Building Bazley's bound for ¹Σg⁺, ³Σu⁺ and ¹Σu⁺ in C₃¹⁶⁺ (line, R = 0.5 bohr)

Two electrons move in the continuum around fixed nuclei: C(1), C(2) and C(3) lie on a line in that order, with spacing R, where R = 0.5. In atomic units Ĥ = h₁ + h₂ + 1/r₁₂, with h = −∇²/2 − 6/r_C(1) − 6/r_C(2) − 6/r_C(3). Energies omit the nuclear repulsion, 2·36/0.5 + 36/1 = 180. The point group is D∞h, of whose rotations about the z axis only multiples of 45° are used to sort the states. In each of the sectors ¹Σg⁺ (totally symmetric), ³Σu⁺ (transforming like z) and ¹Σu⁺, the levels are E₀ ≤ E₁ ≤ …, with each multiplet counted once. Which configurations carry the lower bound on E₀?

Bounds are rounded outwards (lower ones down, upper ones up). Gaps and percentages come from the printed numbers.

The states of h below −7.4 are counted by the eigenvalues above 1 of its Birman–Schwinger kernel. Expanding that in 1950 Sturmians, with a bound on the rest, shows that eigenvalue number 32 is at most 0.979, so there are only 31: 6×σg + 5×σu + 4×πu + 2×πg + 2×δg + δu + φu. Gaussian orbitals |i⟩ approximate those, and πg + πu + σg + σu more, marked °, allow for correlation. Bounds on their residuals prove h ≥ Σ eᵢ|i⟩⟨i| − 7.4(1 − P), where P projects on all 37. These are the main ones used below, with their radius about the centre of charge, their mean inverse distance from each kind of centre (which shows where they sit) and their e:

orbital | √⟨r²⟩ | ⟨1/r_C(1)⟩ | ⟨1/r_C(2)⟩ | e
1σg | 0.327 | 2.38 | 5.37 | −43.098
1σu | 0.525 | 3.63 | 2.18 | −36.055
2σg | 0.526 | 3.43 | 3.36 | −31.279
1πu | 0.553 | 1.66 | 2.31 | −22.216
3σg | 0.74 | 1.46 | 1.91 | −17.837
1πg | 0.74 | 1.64 | 1.60 | −16.708
2σu | 0.87 | 1.67 | 1.75 | −15.621
3σu | 0.84 | 1.82 | 1.53 | −13.506
5σg | 1.4 | 0.91 | 1.04 | −9.979
4σu | 1.5 | 0.92 | 0.97 | −8.888
7σg° | 0.77 | 2.38 | 5.50 | −3.232
6σu° | 0.95 | 2.77 | 2.38 | −2.958

Without repulsion a configuration has its bare energy, the sum of its e. A state with an electron outside P is only known to lie above −43.098 − 7.4 = −50.498, a ceiling on every bound from these orbitals. Bazley's projection restores part of the repulsion: by Cauchy–Schwarz, 1/r₁₂ is at least the operator that is (Q r₁₂ Q)⁻¹ on a set Q of configurations and 0 elsewhere, so that replacement lowers every level. A bound is set either by an eigenvalue of the matrix inside Q or by something left outside. Q starts from the lowest configuration. Each later step adds the lowest one outside if that holds the bound down, and otherwise the one that gains most at that step. The first few give a certificate: with their bare energies D on a diagonal and a rounded matrix M ≥ Q r₁₂ Q, completing squares in D + M⁻¹ − x leaves as many negative ones as there are eigenvalues below x. That is done with the exact M⁻¹ and shown rounded, without terms under 0.0005, and rounding M and x can leave it a little below the table's row for the same configurations. The conclusions use each table's last row, and not these short certificates.

¹Σg⁺ has 7·8/2 (σg⊗σg) + 6·7/2 (σu⊗σu) + 5·6/2 (πu⊗πu) + 3·4/2 (πg⊗πg) + 2·3/2 (δg⊗δg) + 1·2/2 (δu⊗δu) + 1·2/2 (φu⊗φu) = 75 configurations. From above, 256 correlated Gaussians give −83.0168, which leaves 3.1792 to recover from bare (1σg)².

added to Q | its bare energy | bound set by | E₀ ≥ | recovered
(1σg)² | −43.098 − 43.098 = −86.196 | Q's matrix | −83.775 | 76.2%
1σg 2σg | −43.098 − 31.279 = −74.377 | Q's matrix | −83.600 | 81.7%
1σg 3σg | −43.098 − 17.837 = −60.935 | Q's matrix | −83.562 | 82.9%
(1σu)² | −36.055 − 36.055 = −72.110 | Q's matrix | −83.524 | 84.0%
(2σg)² | −31.279 − 31.279 = −62.558 | Q's matrix | −83.474 | 85.6%
1σg 7σg° | −43.098 − 3.232 = −46.330 | Q's matrix | −83.456 | 86.2%
1σg 5σg | −43.098 − 9.979 = −53.077 | Q's matrix | −83.439 | 86.7%
all 75 |  | Q's matrix | −83.274 | 91.9%

For the first three, with x = −83.572:

rows of M | rows of M⁻¹, to four decimals | diagonal of D + M⁻¹ − x
0.414  −0.133  −0.066 | 2.6673  0.6681  0.2332 | 0.0433
−0.133  0.531  0.000 | 0.6681  2.0506  0.0584 | 11.2456
−0.066  0.000  0.755 | 0.2332  0.0584  1.3449 | 23.9819

The quadratic form is about 23.982(v₃ + 0.010v₁ + 0.002v₂)² + 11.245(v₂ + 0.059v₁)² + 0.0014v₁². Outside Q nothing is below (1σu)² at −72.110, so E₀ ≥ −83.572, against the table's −83.562.

³Σu⁺ has 7·6 (σg⊗σu) + 5·3 (πu⊗πg) + 2·1 (δg⊗δu) = 59 configurations. From above, 256 correlated Gaussians give −77.4443, which leaves 1.7087 to recover from bare 1σg 1σu.

added to Q | its bare energy | bound set by | E₀ ≥ | recovered
1σg 1σu | −43.098 − 36.055 = −79.153 | Q's matrix | −77.667 | 87.0%
1σu 2σg | −36.055 − 31.279 = −67.334 | Q's matrix | −77.573 | 92.5%
1σg 2σu | −43.098 − 15.621 = −58.719 | Q's matrix | −77.556 | 93.5%
2σg 2σu | −31.279 − 15.621 = −46.900 | Q's matrix | −77.540 | 94.4%
2σg 6σu° | −31.279 − 2.958 = −34.237 | Q's matrix | −77.536 | 94.6%
2σg 4σu | −31.279 − 8.888 = −40.167 | Q's matrix | −77.531 | 94.9%
2σg 3σu | −31.279 − 13.506 = −44.785 | Q's matrix | −77.527 | 95.2%
all 59 |  | Q's matrix | −77.501 | 96.7%

For the first three, with x = −77.56:

rows of M | rows of M⁻¹, to four decimals | diagonal of D + M⁻¹ − x
0.674  −0.198  −0.088 | 1.6062  0.3526  0.1450 | 0.0132
−0.198  0.881  0.051 | 0.3526  1.2164  −0.0364 | 11.4424
−0.088  0.051  0.851 | 0.1450  −0.0364  1.1923 | 20.0333

The quadratic form is about 20.033(v₃ + 0.007v₁ − 0.002v₂)² + 11.442(v₂ + 0.031v₁)² + 0.0013v₁². Outside Q nothing is below 1σg 3σu at −56.604, so E₀ ≥ −77.56, against the table's −77.556.

¹Σu⁺ has 7·6 (σg⊗σu) + 5·3 (πu⊗πg) + 2·1 (δg⊗δu) = 59 configurations. From above, 256 correlated Gaussians give −76.4609, which leaves 2.6921 to recover from bare 1σg 1σu.

added to Q | its bare energy | bound set by | E₀ ≥ | recovered
1σg 1σu | −43.098 − 36.055 = −79.153 | Q's matrix | −77.003 | 79.9%
1σu 2σg | −36.055 − 31.279 = −67.334 | Q's matrix | −76.899 | 83.7%
1σg 2σu | −43.098 − 15.621 = −58.719 | Q's matrix | −76.833 | 86.2%
1σu 3σg | −36.055 − 17.837 = −53.892 | Q's matrix | −76.811 | 87.0%
1σg 4σu | −43.098 − 8.888 = −51.986 | Q's matrix | −76.794 | 87.6%
1σg 6σu° | −43.098 − 2.958 = −46.056 | Q's matrix | −76.779 | 88.2%
1πu 1πg | −22.216 − 16.708 = −38.924 | Q's matrix | −76.768 | 88.6%
all 59 |  | Q's matrix | −76.698 | 91.2%

For the first three, with x = −76.838:

rows of M | rows of M⁻¹, to four decimals | diagonal of D + M⁻¹ − x
0.466  −0.106  −0.123 | 2.3440  0.5341  0.2902 | 0.0290
−0.106  0.419  0.085 | 0.5341  2.5585  −0.1813 | 12.0625
−0.123  0.085  0.837 | 0.2902  −0.1813  1.2558 | 19.3748

The quadratic form is about 19.375(v₃ + 0.015v₁ − 0.009v₂)² + 12.061(v₂ + 0.045v₁)² + 0.0008v₁². Outside Q nothing is below 1σg 3σu at −56.604, so E₀ ≥ −76.838, against the table's −76.833.

Taking out of the full Q every configuration with an orbital of one symmetry lowers the bounds by:

orbitals | ¹Σg⁺ | ³Σu⁺ | ¹Σu⁺
σg | 2.922 (to bare (1σg)²) | 1.652 (to bare 1σg 1σu) | 2.455 (to bare 1σg 1σu)
σu | 0.107 | 1.652 (to bare 1σg 1σu) | 2.455 (to bare 1σg 1σu)
πu | 0.069 | 0.009 | 0.047
πg | 0.010 | 0.009 | 0.047
δg | under 0.001 | under 0.001 | under 0.001
δu | under 0.001 | under 0.001 | under 0.001
φu | under 0.001 | unused | unused

The full bounds took 48 s. In the vector that attains each (uncertified), the slack comes from the projected repulsion and from replacing h by e. Those two parts reach from the unrounded bound up to that vector's own true energy, and so need not add up to the gap to the Gaussians' upper bound. That gap is also given relative to the ionization energy (the ion's ground energy, from a separate trial function, less this level's upper bound: −43.087 + 83.016 = 39.929 for ¹Σg⁺, −43.087 + 77.444 = 34.357 for ³Σu⁺, −43.087 + 76.460 = 33.373 for ¹Σu⁺).

sector | leading weights | true − projected repulsion | ⟨h₁ + h₂⟩ − bare | gap
¹Σg⁺ | (1σg)² 0.993, 1σg 2σg 0.0047, (1σu)² 0.0011 | 3.0799 − 2.8253 = 0.2546 | 0.0231 | 0.2572 (0.64%)
³Σu⁺ | 1σg 1σu 0.998, 1σu 2σg 0.0013 | 1.6663 − 1.6313 = 0.0350 | 0.0237 | 0.0567 (0.17%)
¹Σu⁺ | 1σg 1σu 0.996, 1σu 2σg 0.0024, 1σg 2σu 0.00050 | 2.6442 − 2.4084 = 0.2358 | 0.0243 | 0.2371 (0.71%)